Lowest level of a quantum-well structure with 100 meV barriers

In this cross-section the outer rectangles reach to infinity. The inner columns are 4, 5 and 3 nm wide, and the inner rows, from the top, 8 and 6 nm high.

  1   [2]   3   [4]   5
 [6]  [7]  [8]  [9]  10
 11  [12] [13]  14   15
 16   17  [18]  19   20

Brackets mark the well material, with V = 0 and effective mass m = 0.06. Elsewhere V = 100 meV and m = 0.067. Bound the lowest level E of −∇·c∇ + V in the plane, where c = (38.1/m) meV·nm², and its binding energy below the continuum of the quantum wells. Where is the coarse lower bound's slack?

Bounds, including those on the binding energy, are rounded outwards (lower ones down, upper ones up). Gaps and binding energies come from the printed bounds.

In meV and nm, c = 635.0 in the well and 568.7 outside. Motion along any one column or row costs at least that line's one-dimensional lowest level ε.

line | well widths | ε ≥
column 1, 6, 11, 16 | 8 nm | 33.8
column 2, 7, 12, 17 | unbounded | 0
column 3, 8, 13, 18 | unbounded | 0
column 4, 9, 14, 19 | unbounded | 0
column 5, 10, 15, 20 | no well | 100
row 1, 2, 3, 4, 5 | 4 nm and 3 nm | 58.8
row 6, 7, 8, 9, 10 | unbounded | 0
row 11, 12, 13, 14, 15 | 9 nm | 29.5
row 16, 17, 18, 19, 20 | 5 nm | 53.3

The outermost lines put the continuum's edge between 33.8493 and 33.8494. With ε as the potential along the other axis, and the smaller c throughout, the adiabatic bound is E ≥ 15.6 by columns and 21.3 by rows. Hard walls around an 8 nm strip give E ≤ 635.0×π²/64 ≤ 98.0, too high to show binding.

Hersch's method gives each shared border its own number p, and adds p∫ψ² over that border to the energy on one side and −p∫ψ² on the other, which changes nothing in total. Each rectangle then separates into intervals with these Robin coefficients at their ends (c∂ψ/∂n + pψ = 0), and E is at least the lowest rectangle's level. The table gives each interval's two coefficients and its ground state, with rounded constants and coordinates measured within the rectangle, and adds up the exact levels, each rounded down.

rectangle | x ends: ground state | y ends: ground state | level ≥
1 | (open, −86): exp(0.151x) | (−182, open): exp(−0.320y) | 100 − 13.1 − 58.3 = 28.6
2 | (86, 114): cos(0.266x − 0.47) | (−102, open): exp(−0.161y) | 44.9 − 16.4 = 28.5
3 | (−114, −16): cosh(0.248(5−x) − 0.11) | (−144, open): exp(−0.253y) | 100 − 35.0 − 36.5 = 28.5
4 | (16, 184): cos(0.290x − 0.087) | (−126, open): exp(−0.198y) | 53.5 − 25.1 = 28.4
5 | (−184, open): exp(−0.324x) | (−82, open): exp(−0.144y) | 100 − 59.6 − 11.9 = 28.5
6 | (open, −44): exp(0.0693x) | (168, 182): cos(0.223y − 0.87) | −3.1 + 31.4 = 28.3
7 | (44, 14): cos(0.147x − 0.44) | (42, 102): cos(0.153y − 0.41) | 13.7 + 14.7 = 28.4
8 | (−14, 96): cos(0.136x + 0.16) | (40, 144): cos(0.164y − 0.37) | 11.6 + 17.0 = 28.6
9 | (−96, 224): sin(0.107(3−x) + 0.30) | (86, 126): cos(0.183y − 0.64) | 7.3 + 21.2 = 28.5
10 | (−224, open): exp(−0.394x) | (80, 82): cos(0.173y − 0.68) | 100 − 88.3 + 16.9 = 28.6
11 | (open, −110): exp(0.193x) | (144, −168): cosh(0.297y + 1.3) | 100 − 21.3 − 50.1 = 28.6
12 | (110, −4): cos(0.182x − 0.76) | (176, −42): sin(0.108y + 0.37) | 20.9 + 7.4 = 28.3
13 | (4, 180): cos(0.198x − 0.032) | (110, −40): sin(0.0781y + 0.42) | 24.9 + 3.8 = 28.7
14 | (−180, 184): sinh(0.315(3−x) + 2.2) | (70, −86): cosh(0.157y + 1.1) | 100 − 56.6 − 14.0 = 29.4
15 | (−184, open): exp(−0.324x) | (76, −80): cosh(0.142y + 1.7) | 100 − 59.6 − 11.6 = 28.8
16 | (open, −140): exp(0.246x) | (open, −144): exp(0.253y) | 100 − 34.5 − 36.5 = 29.0
17 | (140, −106): sinh(0.169x + 0.84) | (open, −176): exp(0.310y) | 100 − 16.4 − 54.5 = 29.1
18 | (106, 188): cos(0.274x − 0.55) | (open, −110): exp(0.173y) | 47.7 − 19.1 = 28.6
19 | (−188, 186): cosh(0.331(3−x) + 2.5) | (open, −70): exp(0.123y) | 100 − 62.4 − 8.7 = 28.9
20 | (−186, open): exp(−0.327x) | (open, −76): exp(0.134y) | 100 − 60.9 − 10.2 = 28.9

Hence E ≥ 28.3, set by rectangles 6 and 12. Subdividing tightens this. Each row below uses the optimal p on its grid for the lower bound, and Rayleigh–Ritz with piecewise biquadratic functions for the upper one. Those end in exponential tails.

parts per inner side | per open side | numbers p | lower | upper | gap/binding | time
1 | 1 | 31 | 28.59 | 30.18 | 35% | 9 ms
2 | 2 | 142 | 29.09 | 29.44 | 7.6% | 30 ms
4 | 4 | 604 | 29.220 | 29.271 | 1.1% | 70 ms
8 | 8 | 2488 | 29.250 | 29.263 | 0.28% | 0.3 s
16 | 17 | 10676 | 29.2588 | 29.2618 | 0.065% | 1.7 s

It binds by 4.5875 to 4.5906 meV (the table divides by the first), where the adiabatic bound allows 12.6 and the certificate 5.6.

With undivided rectangles, the best p makes all 20 levels equal, and their Lagrange multipliers act as probabilities. On the best trial state the 20 inequalities have a total slack of 29.2618 − 28.59 ≈ 0.67. The shares, uncertified, are:

rectangle | multiplier | trial probability | slack
6 | 28.3% | 26.5% | 14.8%
7 | 17.7% | 19.0% | 7.7%
8 | 17.3% | 18.3% | 3.5%
13 | 8.6% | 8.5% | 2.9%
12 | 7.5% | 7.0% | 8.2%
9 | 3.7% | 3.8% | 2.1%
11 | 3.1% | 3.4% | 27.7%
2 | 3.8% | 3.3% | 7.4%
1 | 2.7% | 2.8% | 13.2%
3 | 1.8% | 2.0% | 3.9%
18 | 1.8% | 1.6% | 1.8%
14 | 1.0% | 1.1% | 1.3%
10 | 0.7% | 0.7% | 0.2%
4 | 0.6% | 0.6% | 1.2%
17 | 0.6% | 0.6% | 2.9%
the other five together | 0.8% | 0.8% | 1.2%